Searching for the best lower bound from a fixed number of operators: one C–N π bond and one N–O σ bond of formaldonitrone with its N–O bond stretched to 1.65 Å

Formaldonitrone (CH₃NO, SMILES C=[NH+][O-]), with its N–O bond stretched from 1.24 to 1.65 Å. Bond lengths in Å: C–N 1.29. We keep 4 electrons in 4 atom-centred combinations of RHF/def2-SVP orbitals, and freeze the other 20. They are 1 = sp(N→O), 2 = p(O→N), 3 = pz(C), 4 = pz(N).

Let a_p and b_p remove an up and a down electron from orbital p, and E_pq = a_p†a_q + b_p†b_q. Then H = Σ h_pq E_pq + ½ Σ (pq|rs) (E_pq E_rs − δ_qr E_ps) is defined by these rounded integrals, with h_pq = h_qp and (pq|rs) = (qp|rs) = (rs|pq). Any others are set to zero. That can drop small repulsion integrals, apart from their mean field, which we add to h. With that and the rounding, this H is only a model of the active space. Energies are in millihartree.
h11 = −2327, h22 = −1351, h33 = −1343, h44 = −2062, h12 = −286, h34 = −129
(11|11) = 868, (11|22) = 431, (11|33) = 321, (11|44) = 680, (22|22) = 853, (22|33) = 212, (22|44) = 333, (33|33) = 602, (33|44) = 353, (44|44) = 727
(12|12) = 11, (13|13) = 2, (14|14) = 76, (24|24) = 2, (34|34) = 6
(11|12) = 12, (11|34) = −19, (22|12) = −17, (22|34) = −9, (33|34) = −7, (44|34) = −12
(13|14) = −7, (14|23) = 2, (14|24) = 4

E₀ is the lowest energy of this finite-basis H for 4 electrons with total spin 0. ⟨H⟩ is linear in the moments γ_pq = ⟨E_pq⟩ and Γ(pq|rs) = ⟨E_pq E_rs⟩ − δ_qr γ_ps, the spin-free one- and two-electron reduced density matrices (RDMs). As H is real, we can take the state to be real, with γ_pq = γ_qp and Γ(pq|rs) = Γ(rs|pq) = Γ(qp|sr). Minimizing ⟨H⟩ over all values of the moments that meet a chosen set of necessary conditions is a semidefinite program, and gives a lower bound (the variational 2-RDM method, or bootstrap).

Our operators are the excitations E_pq, the triplet excitations M_pq = √6 b_p†a_q, the singlet pairs S_pq = b_q a_p + b_p a_q, the triplet pairs T_pq = √6 a_q a_p, the hole pairs S† and T†, and c_p = √2 a_p and c†. The square roots only clear fractions. Averaging a state over all directions of its spin leaves γ and Γ unchanged, so we always do so, for trial states too. Then γ and Γ determine the averages of our operators' products, through ⟨a_p†a_q⟩ = γ_pq/2, ⟨a_p†b_r†b_s a_q⟩ = [2Γ(pq|rs) + Γ(ps|rq)]/6 and ⟨a_p†a_r†a_s a_q⟩ = [Γ(pq|rs) − Γ(ps|rq)]/6, and the same with a and b exchanged.

The N-representability conditions that we impose are:
- Sum rules, two for the number of electrons and one for the total spin: Σ γ_pp = 4, Σ_r Γ(pq|rr) = 3γ_pq and Σ_r Γ(pr|rq) = 0.
- The square O†O has ⟨O†O⟩ ≥ 0 for every real combination O of the operators in a chosen basis, so that their moment matrix ⟨A†B⟩ is positive semidefinite. It has a block for each type of operator, and the constant 1 counts as type E. Complete blocks give the P (S, T), Q (S†, T†) and G (E, M) conditions.

For a cubic operator O, the three-body terms cancel in the anticommutator {O†, O} = O†O + OO†, which we take as its square. So ⟨{O†, O}⟩ ≥ 0 is one more condition on the same moments (Erdahl). Cubic operators in the basis get blocks of their own, with entries ⟨{A†, B}⟩. The blocks Ec and Ma hold the products E_pq c_r (spin 1/2) and M_pq a_r (spin 3/2), and if complete they give the T2 condition. Sc and Ta hold S_pq c_r (spin 1/2) and T_pq a_r (spin 3/2), and give T1. Not all are independent, as S_pq c_r + S_qr c_p + S_rp c_q = 0.

This H is small enough to diagonalize, so we do that first. To make a trial state, we take the main kets of the exact lowest state, and optimize and round their amplitudes. This trial state, which we don't normalize, gives an upper bound. In its kets, pq creates the singlet pair a_p†b_q† + a_q†b_p†, and pp creates a_p†b_p†.
ψ = 200|11 34⟩ + 154|11 44⟩ + 147|12 34⟩ + 130|12 44⟩ + 110|11 33⟩ + 64|12 33⟩ + 60|22 44⟩ + 57|22 34⟩ + 23|22 33⟩ + 12|14 23⟩ − 8|33 44⟩
Its energy is U ≈ −5520.137, and its correlation energy, counted from the determinant of its most occupied natural orbitals, is 55. The orbitals hold 1.42, 0.58, 0.84 and 1.16 electrons. By the gap we mean U minus the lower bound, and by a gain or loss a rise or fall of the lower bound. We also use E₀ to judge our progress and decide when to stop.

We start with every linear and quadratic operator in the basis. The bound is then −5522.486.

We may add 7 operators, and want the smallest gap. We first choose them greedily. At each step we look for single operators or small groups that would rule out the current minimizer, and shortlist them, mainly by cheap estimates that use ψ. We try each candidate by solving again, and keep the one that raises the bound most per operator. Those that we show or work through are picked afterwards: the winner, and a sample that favours large gains and violations. Choices are made before rounding, and ties or very near ties are broken arbitrarily. Gains, losses and computed bounds follow from the rounded gaps, so a very small gain or loss shows as zero. Moments, matrix entries, weights and other diagnostics are each rounded from unrounded values, so they can disagree in the last digits, or show as zero when small. Numbers are computed in floating point unless they are called proved. Proved bounds are rounded outwards, and the windows between them come from the printed numbers, as do percentages. By the minimizer we mean the optimal moments, taken near their analytic centre if they aren't unique.

The dual solution is a certificate: it writes ⟨H⟩ as the bound plus nonnegative terms, such as weighted squares. A term's slack is its value in ψ, so the slacks add up to the gap and show where the bound, or ψ, falls short. In a tight certificate, an operator's square can therefore have a large weight only if the operator nearly annihilates ψ. A certificate's split into squares isn't unique, so squares that we quote in different places can come from different splits. If a square averages to −v at the minimizer, forcing it up to zero should raise the bound by about kv²/2, where k is its stiffness. A new operator often gains more than that, since it allows other squares too. One extra solve gives the stiffness of every square: 1/k = gᵀ(∇²Φ)⁻¹g, where g is the gradient of that average with respect to the independent moments, and Φ = −μ Σ log det is the interior-point solver's barrier, summed over the blocks and scalar inequalities, at the central path's point with μ = gap/200.

Step 1. The gap is 2.349. We try 22 candidates, and show 8.
(a) The minimizer has Γ(14|41) = −0.854 (−0.849 in ψ; coefficient 76 in ⟨H⟩, counting every term with this moment) and Γ(12|21) = 0.497 (0.487 in ψ; coefficient 11 in ⟨H⟩). For A = E41c2, B = E42c1 and C = E32c2,
⟨{A†, A}⟩ = 2γ44 + Γ(11|22) + 2Γ(14|41) − Γ(22|44) = 0.397
⟨{A†, B}⟩ = −γ44 + Γ(12|21) − Γ(14|41) − Γ(24|42) = 0.496, ⟨{B†, B}⟩ = 2γ44 + Γ(11|22) − Γ(11|44) + 2Γ(24|42) = 0.599
⟨{A†, C}⟩ = Γ(14|32) = −0.409, ⟨{B†, C}⟩ = −Γ(12|34) − Γ(14|32) = −0.465, ⟨{C†, C}⟩ = γ33 + Γ(22|22) − Γ(22|33) = 0.47
So O = A − 0.6B + 0.2C has ⟨{O†, O}⟩ = −0.016, against 0.0070 in ψ.
Adding E32c2, E41c2 and E42c1 would give the enlarged matrix the lowest eigenvalue −0.013, whose eigenvector's square has stiffness 17000, which suggests a gain of 1.4. They gain 0.896, though none of them helps alone.
(b) The minimizer has γ22 = 0.5796 (0.5764 in ψ) and Γ(22|22) = 0.082 (0.086 in ψ). For A = S22c1,
⟨{A†, A}⟩ = 8 − 4γ11 − 8γ22 + 4Γ(11|22) + 4Γ(22|22) = −0.00055
So O = A has ⟨{O†, O}⟩ = −0.00055, against 0.0021 in ψ.
Adding S22c1 would give eigenvalue −0.00055 and stiffness 100000, so we expect 0.015. It gains 0.043.
(c) The minimizer has Γ(34|43) = 0.674 (0.666 in ψ; coefficient 6 in ⟨H⟩) and Γ(22|44) = 0.708 (0.704 in ψ). For A = M23a4,
⟨{A†, A}⟩ = 3γ22 − 2Γ(22|33) − 2Γ(22|44) − Γ(23|32) − Γ(24|42) + Γ(33|44) − Γ(34|43) = −0.00042
So O = A has ⟨{O†, O}⟩ = −0.00042, against 0.0015 in ψ.
Adding M23a4 would give eigenvalue −0.00042 and stiffness 190000, so we expect 0.017. It gains 0.043.
Gains from other candidates: E13c2, E41c2 and E42c1 → 0.622; E41c2 and E42c1 → 0.444; M12a4 and M31a2 → 0.549; M23a4 and M31a4 → 0.479; S23c4, S33c1 and S33c2 → 0.646.
We keep E32c2, E41c2 and E42c1. To see why E41c2 and E42c1 go together, note that (E41c2)†|12 34⟩ = (E42c1)†|12 34⟩ and (E41c2)†|14 23⟩ = −2 (E42c1)†|12 34⟩. In ψ, |12 34⟩ and |14 23⟩ have amplitudes 147 and 12, so they cancel in the adjoint of E41c2 − 0.84 E42c1. Its square averages to 0.0087 in ψ, against 0.41 for E41c2 alone. The new certificate has E42c1 in the square of E41c2 − 0.65 E42c1 + 0.23 E32c2, with weight 73.

Step 2. The gap is 1.453. We try 30 candidates, and show 10.
(a) For A = E41c2, B = E42c1, C = E32c2 and D = E13c2,
⟨{A†, A}⟩ = 2γ44 + Γ(11|22) + 2Γ(14|41) − Γ(22|44) = 0.4079
⟨{A†, B}⟩ = −γ44 + Γ(12|21) − Γ(14|41) − Γ(24|42) = 0.4851, ⟨{B†, B}⟩ = 2γ44 + Γ(11|22) − Γ(11|44) + 2Γ(24|42) = 0.5852
⟨{A†, C}⟩ = Γ(14|32) = −0.4106, ⟨{B†, C}⟩ = −Γ(12|34) − Γ(14|32) = −0.465, ⟨{C†, C}⟩ = γ33 + Γ(22|22) − Γ(22|33) = 0.479
⟨{A†, D}⟩ = 2Γ(13|14) = 0.066, ⟨{B†, D}⟩ = −Γ(13|14) = −0.033, ⟨{C†, D}⟩ = Γ(13|23) = −0.02, ⟨{D†, D}⟩ = 2γ11 − Γ(11|22) + 2Γ(13|31) + Γ(22|33) = 1.65
So O = A − 0.66B + 0.2C − 0.05D has ⟨{O†, O}⟩ = −0.0041, against 0.0045 in ψ.
Adding E13c2 would give eigenvalue −0.0028 and stiffness 76000, so we expect 0.30. It gains 0.259.
(b) The minimizer has γ33 = 0.843 (0.838 in ψ) and Γ(13|14) = 0.033 (0.013 in ψ; coefficient −14 in ⟨H⟩). For A = S33c4 and B = S11c3,
⟨{A†, A}⟩ = 8 − 8γ33 − 4γ44 + 4Γ(33|33) + 4Γ(33|44) = 0.000
⟨{A†, B}⟩ = −4Γ(13|14) = −0.132, ⟨{B†, B}⟩ = 8 − 8γ11 − 4γ33 + 4Γ(11|11) + 4Γ(11|33) = 1.92
So O = A + 0.1B has ⟨{O†, O}⟩ = −0.0072, against 0.011 in ψ.
Adding S11c3 and S33c4 would give eigenvalue −0.0094 and stiffness 6500, so we expect 0.29. They gain 0.200, and separately they gain 0.000 and 0.005.
Gains from other candidates: E13c1 → 0.134; E14c2 → 0.115; E23c2 → 0.198; E42c2 → 0.068; M12a4, M21a4 and M31a2 → 0.278; M23a4 → 0.015; S11c4 and S33c4 → 0.121; S33c4 → 0.005.
We keep E13c2, which takes two electrons from p(O→N) and pz(C) and puts one into sp(N→O).

In tables, O combines the new operators, and perhaps some already in the basis, so that its square has a negative average at the minimizer.

Steps 3 to 5, showing only what we keep:
step | gap | add | O | ⟨{O†, O}⟩ | in ψ | gain
3 | 1.194 | E12c3 | E41c2 − 0.66 E42c1 + 0.2 E32c2 − 0.08 E13c2 − 0.04 E12c3 | −0.0024 | 0.0037 | 0.154
4 | 1.040 | E24c2 | E41c2 − 0.66 E42c1 + 0.2 E32c2 − 0.1 E13c2 − 0.05 E24c2 − 0.04 E12c3 | −0.0015 | 0.0035 | 0.100
5 | 0.940 | E42c2 | E41c2 − 0.63 E42c1 + 0.3 E32c2 − 0.07 E42c2 − 0.054 E13c2 − 0.03 E12c3 | −0.00017 | 0.0015 | 0.076

With 7 operators added, the bound is −5521.001 and the gap is 0.864.

Later choices can make earlier ones redundant, so we next try swaps. We take out each of the added operators in turn, try up to 20 likely others in its place, and list the best of them. For up to seven rounds we make the best swap, unless it gains very little. After the first round, a table may show only the best swap and a random sample of the others.

Swap 1. The gap is 0.864.
Terms with most slack, taking at most one from each block: the square of E22 + 0.98 E33 + 0.52 E12 − 1.86 + … with weight 235 has 0.34; the square of E41c2 − 0.65 E42c1 + 0.27 E32c2 − 0.08 E13c2 + … with weight 79 has 0.12.
take out | gap without it | put in | gap then
E12c3 | 1.093 | E13c1 | 0.981
E13c2 | 1.365 | E23c2 | 1.111
E24c2 | 0.963 | E23c1 | 0.905
E32c2 | 1.460 | E31c1 | 1.320
E41c2 | 2.349 | M23a4 | 2.306
E42c1 | 2.349 | E41c1 | 1.751
E42c2 | 0.940 | E31c1 | 0.882
These swaps would gain very little, if anything, so we stop.

A greedy search favours the blocks that it has already opened. So for each block that lacks more than 4 operators at the start, we also try filling it first, and using the others only once it stops gaining. In both stages we undo any last steps that gain little per operator. These are the operators picked, with the gap after each:
Block Ec first: we end with the same operators as the greedy search.
Block Ma first: M12a4 and M31a2 → 1.800; M21a3, M22a4 and M33a4 → 0.878; M43a4 → 0.771; M21a4 → 0.670.
Block Sc first: S11c3 and S33c4 → 1.800; S12c4 and S14c2 → 1.131; S44c3 → 0.922; S11c4 → 0.710; S23c1 → 0.637.
We also try a beam search, with a tighter shortlist. It extends each basis by only its most promising candidates, and keeps the best four such bases of each size, counting those with equal gaps as one. It picks these, with the gap after each: M31a2 → 2.349; M11a3 and M22a3 → 1.340; M41a2 → 1.107; M12a4 → 0.922; M21a4 → 0.774; M33a4 → 0.627.

We can also work downwards, by completing blocks and then repeatedly dropping the new operators that the certificate needs least, until few enough are left:
blocks completed | new operators | gap with them all | left after pruning | gap
Ec | 64 | 0.056 | E21c2, E22c1, E31c3, E32c3, E33c1, E41c4, E44c1 | 1.968
Ma | 24 | 0.286 | M11a3, M12a4, M23a4, M31a4, M32a4, M41a4, M43a4 | 1.033
Sc | 24 | 0.286 | S13c4, S14c3, S23c4, S33c1, S33c2, S33c4, S44c1 | 0.938
all | 116 | 0.055 | E11c4, E14c1, E22c4, E24c1, E24c2, E31c2, E32c1 | 1.683

The best choice that we kept is M11a3, M12a4, M21a4, M22a3, M31a2, M33a4 and M41a2, with a gap of 0.627 against the greedy 0.864. It has 0 operators in common with the greedy choice.

Completing every cubic block would leave a gap of 0.055.

The sum-of-squares certificate for the conditions that we chose, rounded to rational numbers and verified in exact arithmetic, proves E₀ ≥ −5520.764. These are some of its main squares:
weight | operator | slack
330 | E33 + 0.7 E22 + 0.41 E43 − 1.98 + … | 0.28
156 | E12 + 0.99 E22 − 0.5 E11 − 0.41 + … | 0.22
99 | S22 − 0.65 S12 + 0.17 S11 + 0.07 S44 + … | 0.03
26 | S33 − 0.84 S34 + 0.4 S44 + 0.04 S11 + … | 0.02
162 | M11a3 + 0.85 M22a3 − 0.21 M33a4 − 0.08 M12a4 + … | 0.01
92 | M41a2 − 0.52 M33a4 − 0.26 M31a2 + 0.05 M21a4 + … | 0.005
The operator S22 − 0.6 S12 takes an electron from the antibonding combination of p(O→N) and sp(N→O), φ2 − 0.6φ1 (where φ_p is orbital p), which holds only 0.03 electrons. So its square averages to only 0.034 in ψ, against 0.17 for S22 alone.
The operator S34 − 0.8 S44 takes an electron from the antibonding combination of pz(C) and pz(N), φ3 − 0.8φ4, which holds only 0.08 electrons. So its square averages to only 0.14 in ψ, against 1.3 for S34 alone.
Note that (M11a3)†|12 34⟩ = −(M22a3)†|12 34⟩ and (M11a3)†|14 23⟩ = (M22a3)†|12 34⟩. In ψ, |12 34⟩ and |14 23⟩ have amplitudes 147 and 12, so they cancel in the adjoint of M11a3 + 0.92 M22a3. Its square averages to 0.003 in ψ, against 1.4 for M11a3 alone.

With the trial state, we have proved −5520.764 ≤ E₀ ≤ −5520.136, a window of 0.628, or 1.1% of ψ's correlation energy. Our earlier diagonalization gave E₀ ≈ −5520.164, so the lower bound is off by 0.600 and the upper by 0.028.